The Neumann gap of a polyomino of 23 squares

· · · · · A · ·
· · · · B C · ·
· · · · D E F G
· · · H I J · ·
K L M N O P Q ·
· R S T U V W ·

With ∂ψ/∂n = 0 on the boundary of these 23 unit squares, the continuum −∇² has λ₁ = 0. Bound λ₂. Refine the bounds with high-order elements.

Bounds are rounded outwards (lower ones down, upper ones up). Widths come from the printed bounds.

Let m be the mean of ψ on a square. Over adjacent pairs, Σ(m − m′)² ≤ ∫|∇ψ|², and the variance within the squares is at most ∫|∇ψ|²/π². Adding the variances between and within them gives 1/λ₂ ≤ 1/a + 1/π², where a is the gap of the squares' graph Laplacian.

Dropping CE, EJ, HN, JP, RS, ST, TU, UV and VW leaves a tree. Join every pair of squares by its path. By Cauchy–Schwarz, 23/a is at most the largest total length of the paths through one link.

link | smaller side | sizes | each side's summed distances to it | total length
IO | ABCDEFGHIJ | 10, 13 | 21, 28 | 10×13 + 13×21 + 10×28 = 683
DI | ABCDEFG | 7, 16 | 12, 43 | 7×16 + 16×12 + 7×43 = 605
NO | KLMNRST | 7, 16 | 12, 40 | 7×16 + 16×12 + 7×40 = 584
MN | KLMRS | 5, 18 | 6, 57 | 5×18 + 18×6 + 5×57 = 483
OP | PQVW | 4, 19 | 4, 51 | 4×19 + 19×4 + 4×51 = 356
LM | KLR | 3, 20 | 2, 76 | 3×20 + 20×2 + 3×76 = 328
BD | ABC | 3, 20 | 3, 65 | 3×20 + 20×3 + 3×65 = 315
DE | EFG | 3, 20 | 3, 65 | 3×20 + 20×3 + 3×65 = 315
BC | AC | 2, 21 | 1, 85 | 2×21 + 21×1 + 2×85 = 233
EF | FG | 2, 21 | 1, 85 | 2×21 + 21×1 + 2×85 = 233
PQ | QW | 2, 21 | 1, 71 | 2×21 + 21×1 + 2×71 = 205
AC | A | 1, 22 | 0, 106 | 22 + 106 = 128
FG | G | 1, 22 | 0, 106 | 22 + 106 = 128
KL | K | 1, 22 | 0, 97 | 22 + 97 = 119
LR | R | 1, 22 | 0, 97 | 22 + 97 = 119
QW | W | 1, 22 | 0, 92 | 22 + 92 = 114
MS | S | 1, 22 | 0, 80 | 22 + 80 = 102
PV | V | 1, 22 | 0, 73 | 22 + 73 = 95
NT | T | 1, 22 | 0, 67 | 22 + 67 = 89
HI | H | 1, 22 | 0, 61 | 22 + 61 = 83
IJ | J | 1, 22 | 0, 61 | 22 + 61 = 83
OU | U | 1, 22 | 0, 58 | 22 + 58 = 80

So a ≥ 23/683 and λ₂ ≥ 0.0335. The full Laplacian has the diagonal (1, 2, 3, 3, 4, 2, 1, 2, 4, 3, 1, 3, 3, 4, 4, 4, 2, 2, 3, 3, 3, 3, 2). With 0.136 taken off it, the pivots are 0.864, 1.86, 1.17, 2.08, 1.99, 1.36, 0.129, 1.86, 1.99, −1.37, 0.864, 1.71, 2.28, 3.01, 4.07, 4.53, 1.64, 1.10, 0.832, 0.587, 0.420, 0.858, 0.112. Only J's is negative, so a > 0.136 and λ₂ ≥ 0.134. From above, try a bilinear ψ with these corner values:

  ·   ·   ·   ·   · −19 −19   ·   ·
  ·   ·   ·   · −15 −17 −18   ·   ·
  ·   ·   ·   · −13 −14 −16 −18 −20
  ·   ·   ·   2  −3  −8 −12 −19 −20
 24  22  18   8   2  −2  −3  −1   ·
 24  22  18  12   6   2   0  −1   ·
  ·  20  18  13   7   3   1   0   ·

Summed from A to W, ∫|∇ψ|² = (16 + 52 + 52 + 454 + 208 + 160 + 16 + 364 + 304 + 384 + 24 + 96 + 424 + 312 + 192 + 88 + 24 + 64 + 184 + 222 + 102 + 30 + 12)/6 = 1892/3, ∫ψ² = (11998 + 7858 + 9532 + 3472 + 5728 + 9580 + 13348 + 364 + 424 + 1596 + 19056 + 14448 + 7264 + 1920 + 240 + 64 + 66 + 13720 + 8464 + 3360 + 780 + 96 + 6)/36 = 33346/9 and ∫ψ = 3/4. Without its mean, ψ gives λ₂ ≤ 0.171. On triangles of diameter h, Crouzeix–Raviart elements with Liu's correction, and conforming linear ones, give these lower and upper bounds:

h | edges | lower | upper | width/upper | time
1 | 153 | 0.145 | 0.171 | 15% | 30 ms
1/2 | 582 | 0.1514 | 0.1611 | 6.0% | 30 ms
1/4 | 2268 | 0.1540 | 0.1579 | 2.5% | 60 ms
1/8 | 8952 | 0.1551 | 0.1567 | 1.0% | 0.5 s (also bounding λ₃ to λ₆)

The finest mesh also proves λ₃ ≥ ρ = 0.317. For a normalized trial state u of energy Λ < ρ and a field σ with div σ = −Λu and σ·n = 0 on the walls, let η² = ∫|σ − ∇u|². Lehmann–Goerisch gives 1/λ₂ ≤ 1/Λ + ρη²/(Λ²(ρ − Λ)).

degree | triangles | η² | lower | upper Λ | width/upper | time
2 | 92 | 0.00281 | 0.1524 | 0.1579 | 3.5% | 30 ms
3 | 260, graded | 3.8×10⁻⁵ | 0.155817 | 0.155892 | 0.048% | 50 ms
4 | 428, graded | 1.1×10⁻⁶ | 0.1558629 | 0.1558651 | 0.0014% | 0.1 s